Weighted clusters for a compass–Heisenberg-type model on the hyperkagome lattice, K = (1, 1), J = 0.3

Spins 1/2 with Pauli matrices σ = (X, Y, Z) sit on the infinite hyperkagome lattice (corner-sharing triangles in three dimensions). Its 3D cell has six sites (A1 to A4, B1, B2), and B2(0,1,0) is B2 shifted by (0,1,0) cells. Each cell's twelve bonds form two symmetry classes:
class 1, K₁ = 1: x-bonds A1–B2(0,1,0), A2–B1, A3–B2, A4–B1; y-bonds A1–B1, A2–B2, A3–B1(1,0,0), A4–B2(0,1,1) (making a connected net)
class 2, K₂ = 1: z-bonds A1–A2, A1–A4(0,0,−1), A2–A3, A3–A4(1,0,0) (making chains)
H = Σ K σᵞᵢσᵞⱼ + J Σ σᵢ·σⱼ counts each bond once, with J = 0.3. Here γ is the bond's own axis. Bound the ground-state energy per site, e.

Bounds are rounded outwards (lower ones down, upper ones up). Unless stated otherwise, gaps and percentages come from the printed numbers.

Let k₁, k₂ be the means of ⟨σᵞσᵞ⟩ over each class and c₁, c₂ those of ⟨σ·σ⟩ over each class. Then e = (4/3)k₁ + (2/3)k₂ + 0.4 c₁ + 0.2 c₂. A symmetry that permutes the bonds' axes permutes X, Y and Z with them, by a rotation that includes time reversal if the permutation is odd. One bond is diagonal in Bell states, with levels −1.9, −0.7, 1.3, 1.3. Term by term, e ≥ −2 × 1.9 = −3.8000.

Any state bounds e from above. These repeat a unit along the given cell vectors, perhaps with commuting or disjoint gates on top, so that interval arithmetic can evaluate them on the infinite lattice.
optimized unit | repeated by | e ≤
six unentangled spins | (1,0,0) (0,1,0) (0,0,1) | −1.1333
six spins with 12 commuting gates exp(−iθSᶻSᶻ), one a bond, in local axes | (1,0,0) (0,1,0) (0,0,1) | −1.3243
one 15-site and one 9-site cluster | (2,2,0) (1,0,1) (0,1,1) | −1.2823
one 15-site and one 9-site cluster joined by five 4-site gates | (1,2,1) (1,1,−1) (1,0,1) | −1.3536

For Anderson's cluster bound, spread one cell's total couplings, 8 for k₁, 4 for k₂, 2.4 for c₁ and 1.2 for c₂, over the matching terms in a cluster, to make an operator W. Averaged over its symmetry copies, ⟨W⟩ = 6e in the ground state, so e ≥ λ/6 for its lowest eigenvalue λ. The weights can be tuned, and other terms added with weights that cancel over equivalent places, since neither changes that average. These are six of 48 clusters tried with tuned weights, each the best trade-off of bound and simplicity in its size range, except IV, picked as a weaker contrast:
I, A1 with its four neighbours: A1, A2, A4(0,0,−1), B1, B2(0,1,0)
II, B1 with its four neighbours and two further sites: B1, A1, A2, A3(−1,0,0), A4, B2(−1,0,0), A2(−1,0,0)
III, a triangle with its six neighbours: A1, A2, B1, A3, A4(0,0,−1), B2, B2(0,1,0), A4, A3(−1,0,0)
IV, B1 with its four neighbours and four further sites: B1, A1, A2, A4, A3(−1,0,0), A3, A1(0,0,1), A2(−1,0,0), A4(0,0,−1)
V, a triangle with its six neighbours and two further sites: A1, A2, B1, A3, A4(0,0,−1), B2, B2(0,1,0), A4, A3(−1,0,0), B2(−1,0,0), B2(0,1,1)
VI, B1 with its four neighbours and eight further sites: B1, A1, A2, A4, A3(−1,0,0), B2, B2(−1,0,0), B2(0,1,0), B2(0,1,1), A3, A1(0,0,1), A2(−1,0,0), A4(0,0,−1)

The table has certified lower bounds on e, with the number of free weights in brackets. The gap is from a row's best bound to the best trial state's energy, relative to that energy's magnitude, 1.3536.
cluster | sites | bonds by class | equal weights | tuned weights | added pair terms | added four-site terms | gap | seconds
I | 5 | 4+2 | −1.5622 | −1.5296 (2) | −1.5276 (5) | none free | 13% | 0.1
II | 7 | 6+3 | −1.5591 | −1.4952 (14) | −1.4784 (41) | not run | 9.2% | 0.4
III | 9 | 8+4 | −1.5422 | −1.4571 (10) | −1.4527 (25) | not run | 7.3% | 2
IV | 9 | 4+6 | −1.8465 | −1.5626 (2) | −1.5599 (5) | not run | 15% | 0.4
V | 11 | 10+4 | −1.6730 | −1.4518 (12) | −1.4436 (44) | not run | 6.6% | 12
VI | 13 | 12+6 | −1.5279 | −1.4349 (6) | −1.4312 (17) | not run | 5.7% | 29
On VI, tuned weights close 53% of the gap from −1.5279 and added pair terms 2.1%. The 7 sites of II beat the 9 of IV by 0.0815.

Number the sites of VI from 1 to 13. Each row's terms share its weight evenly.
for | terms | equal weight | mean in a ground state of that W | tuned weight
k₁ | 1–2, 1–3, 1–4, 1–5 | 8/3 | −0.498 | 4.51
k₁ | 2–8, 3–6, 4–9, 5–7 | 8/3 | −0.287 | 2.85
k₁ | 6–10, 7–12, 8–13, 9–11 | 8/3 | −0.864 | 0.64
k₂ | 2–3, 4–5 | 4/3 | −0.553 | 2.32
k₂ | 2–13, 3–10, 4–11, 5–12 | 8/3 | −0.380 | 1.68
c₁ | 1–2, 1–3, 1–4, 1–5 | 0.8 | −0.752 | 1.65
c₁ | 2–8, 3–6, 4–9, 5–7 | 0.8 | 0.145 | 0.37
c₁ | 6–10, 7–12, 8–13, 9–11 | 0.8 | −2.716 | 0.38
c₂ | 2–3, 4–5 | 0.4 | −0.775 | 0.77
c₂ | 2–13, 3–10, 4–11, 5–12 | 0.8 | −0.060 | 0.43
Equal weights let c₁ be −2.716 on 6–10 but 0.145 on the equivalent 2–8. Tuning gives these two terms the weights 0.095 and 0.093, and both means become −0.850 in a mixture of the tuned W's lowest states. With these rounded weights, interval Cholesky factorization proves W ≥ −8.6092, so e ≥ −1.4349.

That optimum still tells apart operators that the lattice makes equivalent. Added terms equalize the sets (a), (b) and (c) in turn, each the best of up to four tried, using five of the eleven further free weights.
set | added terms | mean just before its turn | weight
(a) | X₁X₂, X₁X₅, Y₁Y₃, Y₁Y₄ | −0.234 | −1.15
(a) | X₃X₆, X₄X₉, Y₂Y₈, Y₅Y₇ | −0.237 | 0.03
(a) | X₇X₁₂, X₈X₁₃, Y₆Y₁₀, Y₉Y₁₁ | −0.214 | 1.12
(b) | X₂X₃, X₄X₅, Y₂Y₃, Y₄Y₅ | −0.033 | −0.04
(b) | X₂X₁₃, X₅X₁₂, Y₃Y₁₀, Y₄Y₁₁ | −0.018 | 0.63
(b) | X₃X₁₀, X₄X₁₁, Y₂Y₁₃, Y₅Y₁₂ | −0.048 | −0.59
(c) | Z₁Z₁₀, Z₁Z₁₁, Z₁Z₁₂, Z₁Z₁₃ | −0.018 | −0.25
(c) | Z₂Z₆, Z₃Z₈, Z₄Z₇, Z₅Z₉ | 0.015 | 0.25
The ten earlier weights are now 3.63, 3.3, 1.07, 2.67, 1.33, 2.33, 0.21, −0.14, 0.65, 0.55. With this rounding, W ≥ −8.5901, so e ≥ −1.4317, a gain of 0.0032. With unrounded weights, the three steps bring 31%, 48% and 21% of the gain. The table's −1.4312 comes from a separate certificate, with all 17 free weights tuned to seven decimals.

The best lower bound is the table's entry for VI with added pair terms, whose certificate isn't printed. So −1.4312 ≤ e ≤ −1.3536, which is 0.2203 to 0.2979 below the unentangled state's −1.1333. Diagonalizing 12 sites with periods (1,1,0) (1,0,1) (0,1,1) gives an uncertified −1.4024.
uncertified mean | optimum of cluster VI | best trial state | difference × coefficient in e
k₁ | −0.4689 | −0.4074 | 0.0820
k₂ | −0.5217 | −0.5967 | −0.0500
c₁ | −0.8972 | −0.8017 | 0.0382
c₂ | −0.4965 | −0.4597 | 0.0074
The last column adds up to 0.0776, which is cluster VI's gap.

Retuning cluster V, without added terms, at other values of J gives these bounds, beside its uncertified means:
J | e ≥ | k₁ | k₂ | c₁ | c₂
−0.3 | −0.8823 | −0.43 | −0.48 | 0.04 | −0.14
−0.1 | −0.9548 | −0.49 | −0.55 | −0.12 | −0.77
0.1 | −1.1597 | −0.49 | −0.56 | −0.86 | −0.29
0.5 | −1.7767 | −0.45 | −0.52 | −0.87 | −0.77
0.7 | −2.1184 | −0.43 | −0.49 | −0.89 | −0.82
1.1 | −2.8294 | −0.41 | −0.45 | −0.91 | −0.88
Used as a trial state at another J, the original ground state has energy e + ((4/3)c₁ + (2/3)c₂)(J − 0.3), which can't be below that row's bound. Since e ≤ −1.3536, J = 1.1 gives (4/3)c₁ + (2/3)c₂ ≥ (−2.8294 + 1.3536)/0.8 ≥ −1.845 and J = −0.1 gives (4/3)c₁ + (2/3)c₂ ≤ (−0.9548 + 1.3536)/(−0.4) ≤ −0.997.